Classical spins with off-diagonal and pseudo-dipolar terms on the honeycomb lattice, with J₁, Γ₁, J₂ and P₂

The infinite honeycomb lattice consists of the integer points (x, y) with x − y not divisible by 3, with metric R² = x² + xy + y². Each site has a classical unit vector S in three dimensions, and each pair of class 1 has the energy J₁ S·S′ − Γ₁ n_αn_β(S_αS′_β + S_βS′_α) and each pair of class 2 has the energy J₂ S·S′ + P₂(n·S)(n·S′). For the separation (x, y) from S to S′, n is the shortest integer vector along (x + y, −x, −y), and α, β are the axes on which n is not zero.

class | R² | example | pairs per site
1 | 1 | (1,0) to (0,1) | 3/2
2 | 3 | (2,0) to (0,1) | 3

Bound the ground-state energy per site, E₀, for (J₁, Γ₁, J₂, P₂) = (−3, −2, 1, −1), (3, −3, −1, 1), (2, 3, −3, 2) and (−6, 6, −3, 1).

Decimal bounds are rounded outwards (lower ones down, upper ones up). Gaps come from the printed bounds.

The Luttinger–Tisza method relaxes |S| = 1 on every site to ⟨|S|²⟩ = 1 on average. The energy is then a quadratic form in Fourier modes, so E₀ ≥ min λ(k), where λ is the lowest eigenvalue of Λ = ½ Σ M e^(ik·r), summed over the separations r from one sublattice to another, with M the matrix of a bond S·MS′. Here k·r = ux + vy, and the sublattices are those of (0,1) and (1,0). The nonzero upper entries are
Λ(1x,1x) = Λ(2x,2x) = J₂(cos(2u−v) + cos(u+v) + cos(u−2v)) + P₂(cos(2u−v) + 4cos(u+v) + cos(u−2v))
Λ(1x,1y) = Λ(2x,2y) = −P₂(2cos(2u−v) + 2cos(u+v) − cos(u−2v))
Λ(1x,1z) = Λ(2x,2z) = P₂(cos(2u−v) − 2cos(u+v) − 2cos(u−2v))
Λ(1x,2x) = Λ(1y,2y) = Λ(1z,2z) = (1/2)J₁(e^(i(u−v)) + e^(iv) + e^(−iu))
Λ(1x,2y) = Λ(1y,2x) = (1/2)Γ₁ e^(−iu)
Λ(1x,2z) = Λ(1z,2x) = (1/2)Γ₁ e^(iv)
Λ(1y,1y) = Λ(2y,2y) = J₂(cos(2u−v) + cos(u+v) + cos(u−2v)) + P₂(4cos(2u−v) + cos(u+v) + cos(u−2v))
Λ(1y,1z) = Λ(2y,2z) = −P₂(2cos(2u−v) − cos(u+v) + 2cos(u−2v))
Λ(1y,2z) = Λ(1z,2y) = (1/2)Γ₁ e^(i(u−v))
Λ(1z,1z) = Λ(2z,2z) = J₂(cos(2u−v) + cos(u+v) + cos(u−2v)) + P₂(cos(2u−v) + cos(u+v) + 4cos(u−2v))

Symmetric points of the zone, with some exact eigenvalues, are:
k₁ = (0°, 0°): (6J₂ − 3J₁ − 2Γ₁)/2, (3J₁ + 2Γ₁ + 6J₂)/2, (Γ₁ + 6J₂ + 18P₂ − 3J₁)/2 (×2), (3J₁ − Γ₁ + 6J₂ + 18P₂)/2 (×2)
k₂ = (120°, 0°): (−2Γ₁ − 3J₂ − 9P₂)/2, (2Γ₁ − 3J₂ − 9P₂)/2, and four more
k₃ = (120°, 60°): (−J₁ − Γ₁ − 2J₂ − 18P₂)/2, (J₁ + Γ₁ − 2J₂ − 18P₂)/2, and four more

For (−3, −2, 1, −1), the largest singular value of M is 5 in class 1 and 5 in class 2, so term by term E₀ ≥ −(3/2)·5 − 3·5 = −45/2.
In floating point, λ = −19/2, −1.7122, −9/2 at the symmetric points. The least found is −19/2, at k₁. A grid of N steps along each reciprocal period misses at most B(2π/N)²/8, where B sums bounds on Λ's second derivatives in those phases. With B = 208/9, the grids N = 8, 64, 8192 (refined only where needed, in interval arithmetic) each have the least λ = −19/2, and so prove E₀ ≥ −11.3, −9.528, −9.5001, in 0.2 s.
Parallel spins along (0,1,−1) have energies per site, coupling by coupling, of (−9/2, 1, 3, −9) and E = −19/2. So −9.5001 ≤ E₀ ≤ −19/2. Relative to the size of the upper bound, the gaps were 137% (terms) and 0.0011% (Luttinger–Tisza, all from the grid and rounding).

For (3, −3, −1, 1), the largest singular value of M is 6 in class 1 and 5 in class 2, so term by term E₀ ≥ −(3/2)·6 − 3·5 = −24.
Here λ = −9/2, −6, −8 at the symmetric points. The least found is −8.6429, at k = (51.8°, −51.8°). With B = 71/3, the grids N = 8, 64, 8192 have the least λ = −8.2458, −8.6377, −8.64286, and so prove E₀ ≥ −10.1, −8.667, −8.6429, in 0.2 s. The eigenvector there is linearly polarized.
Noncoplanar spins, optimized in the 24-site cell with periods (−2,4), (9,0) (directions not listed), have energies (−0.43927, −0.40220, 1, −8.22099) and E ≤ −8.0624. So −8.6429 ≤ E₀ ≤ −8.0624. The gaps were 198% (terms) and 7.2% (Luttinger–Tisza).

For (2, 3, −3, 2), the largest singular value of M is 5 in class 1 and 9 in class 2, so term by term E₀ ≥ −(3/2)·5 − 3·9 = −69/2.
Here λ = −15, −15/2, −35/2 at the symmetric points. The least found is −35/2, at k₃. With B = 43, the grids N = 8, 64, 8192 each have the least λ = −35/2, and so prove E₀ ≥ −20.9, −17.552, −17.5001, in 0.1 s.
Collinear spins with periods (1,1), (3,−3), pointing along [0,1,−1] at (1,0), (0,1); [0,−1,1] at (2,0), (0,2), have energies (−1, −3/2, 3, −18) and E = −35/2. So −17.5001 ≤ E₀ ≤ −35/2. The gaps were 97% (terms) and 0.00057% (Luttinger–Tisza, all from the grid and rounding).

For (−6, 6, −3, 1), the largest singular value of M is 12 in class 1 and 3 in class 2, so term by term E₀ ≥ −(3/2)·12 − 3·3 = −27.
Here λ = −12, −6, −6 at the symmetric points. The least found is −12.0020, at k = (10.7°, 0°). With B = 82/3, the grids N = 8, 64, 8192 have the least λ = −12, −12.0020, −12.00198, and so prove E₀ ≥ −14.2, −12.035, −12.0020, in 0.8 s.
Parallel spins along (−1,0,0) have energies (−9, 0, −9, 6) and E = −12. So −12.0020 ≤ E₀ ≤ −12. The gaps were 125% (terms) and 0.017% (Luttinger–Tisza).